Nucleation of superconductivity in a film in a reversing magnetic field

The linearized Ginzburg–Landau operator H = −∂²/∂x² + (−i∂/∂y − A(x))² + V(x) acts in the continuum strip, with ∂ψ/∂x = ½ψ at x = 0 and ∂ψ/∂x = 0 at x = 3.5. The field B = A′ is 0.5 for 0 < x < 1.5 and −2 for 1.5 < x < 3.5, and A(0) = 0. V is 0.5 for 0 < x < 1.5, and otherwise 0. Enclose E, the bottom of the spectrum.

Bounds are rounded outwards (lower ones down, upper ones up), and the least values of G and the parabolas' minima are rounded down. Gaps come from the printed numbers.

Here A = ½x and −2x + 3.75 in turn. For ψ = e^(iky)f(x), the potential for f is (A − k)² + V, with lowest level E(k).

From above, take f = 6 + x − x² on 0 < x < 3, and 0 elsewhere.
x | ∫f² | ∫f′² | ∫Af² | ∫A²f²
0 to 1.5 | 4329/80 | 3/2 | 24921/1280 | 168561/17920
1.5 to 3 | 1359/80 | 39/2 | −243/160 | 58563/8960
The best k is ⟨A⟩ ≈ 0.25247, with energy 0.2954 + 0.2242 − 0.0637 + 0.6337 (the last from V and the boundary), so E ≤ 1.090.

At k = 0.3, for any continuous F, expanding ∫(f′ + Ff)² ≥ 0 bounds E(k) by the least of G = F′ − F² + (A − 0.3)² + V.
x | F | G | least
0 to 0.25 | −0.5 + 0.6x | 0.94 + 0.3x − 0.11x² | 0.940
0.25 to 0.5 | −0.49 + 0.56x | 0.9099 + 0.2488x − 0.0636x² | 0.968
0.5 to 0.75 | −0.45 + 0.48x | 0.8675 + 0.132x + 0.0196x² | 0.938
0.75 to 1 | −0.42 + 0.44x | 0.8536 + 0.0696x + 0.0564x² | 0.937
1 to 1.25 | −0.38 + 0.4x | 0.8456 + 0.004x + 0.09x² | 0.939
1.25 to 1.5 | −0.33 + 0.36x | 0.8411 − 0.0624x + 0.1204x² | 0.951
1.5 to 1.75 | −1.59 + 1.2x | 10.5744 − 9.984x + 2.56x² | 0.942
1.75 to 2 | −1.87 + 1.36x | 9.7656 − 8.7136x + 2.1504x² | 0.940
2 to 2.25 | −1.87 + 1.36x | 9.7656 − 8.7136x + 2.1504x² | 0.938
2.25 to 2.5 | −1.69 + 1.28x | 10.3264 − 9.4736x + 2.3616x² | 0.966
2.5 to 2.75 | −0.59 + 0.84x | 12.3944 − 12.8088x + 3.2944x² | 0.962
2.75 to 3 | 2.49 − 0.28x | 5.4224 − 12.4056x + 3.9216x² | 0.964
3 to 3.25 | 10.17 − 2.84x | −94.3664 + 43.9656x − 4.0656x² | 0.940
3.25 to 3.5 | 25.25 − 7.48x | −633.14 + 363.94x − 51.9504x² | 0.938
The boundary terms have the right sign, as F(0) = −0.5 ≥ −0.5 and F(3.5) = −0.93 ≤ 0, so E(0.3) ≥ 0.937, against an uncertified estimate of 1.014.

A ranges from −3.25 to 0.75, and beyond those k the potential only rises. In between, E(k) − k² is a minimum of functions linear in k, so it's concave and lies above its chords. Fine step potentials bound E(k) at each node:
k | E(k) ≥ | parabola below E back to the last node (rounded) | its minimum
−3.25 | 1.999 | – | –
−2 | 1.191 | k² + 4.6036k + 6.3982 | 1.099 at −2.30
−1 | 1.557 | k² + 3.3660k + 3.9230 | 1.090 at −1.68
−0.3 | 1.233 | k² + 0.8371k + 1.3941 | 1.218 at −0.42
0 | 1.062 | k² − 0.2700k + 1.0620 | 1.062 at 0
0.3 | 1.013 | k² − 0.4633k + 1.0620 | 1.008 at 0.23
0.75 | 1.227 | k² − 0.5744k + 1.0953 | 1.013 at 0.3
The weakest stretch, 0 to 0.3, gives E ≥ 1.008.

Finite elements at k = 0.252 give E ≤ 1.012159. Adding nodes where the bound is weakest, with each E(k) bounded to five places:
nodes | weakest k | lower | gap/max abs(B) | seconds
2 | −1.15 | −2.4 | 1.7 | 0.07
4 | −0.03 | 0.61 | 0.20 | 0.1
7 | 0.23 | 1.0092 | 0.0015 | 0.2
9 | 0.26 | 1.012071 | 4.4e-5 | 0.2
With 9 nodes, the parabolas stay above the unrounded upper bound outside [0.23, 0.3], so any minimizing k lies there.

At k = 0.252, ⟨x⟩ ≈ 1.09, ⟨(A − k)²⟩ ≈ 0.199 and E″ ≈ 1.7, and the regions hold 0.7219 and 0.2781 of the state (uncertified).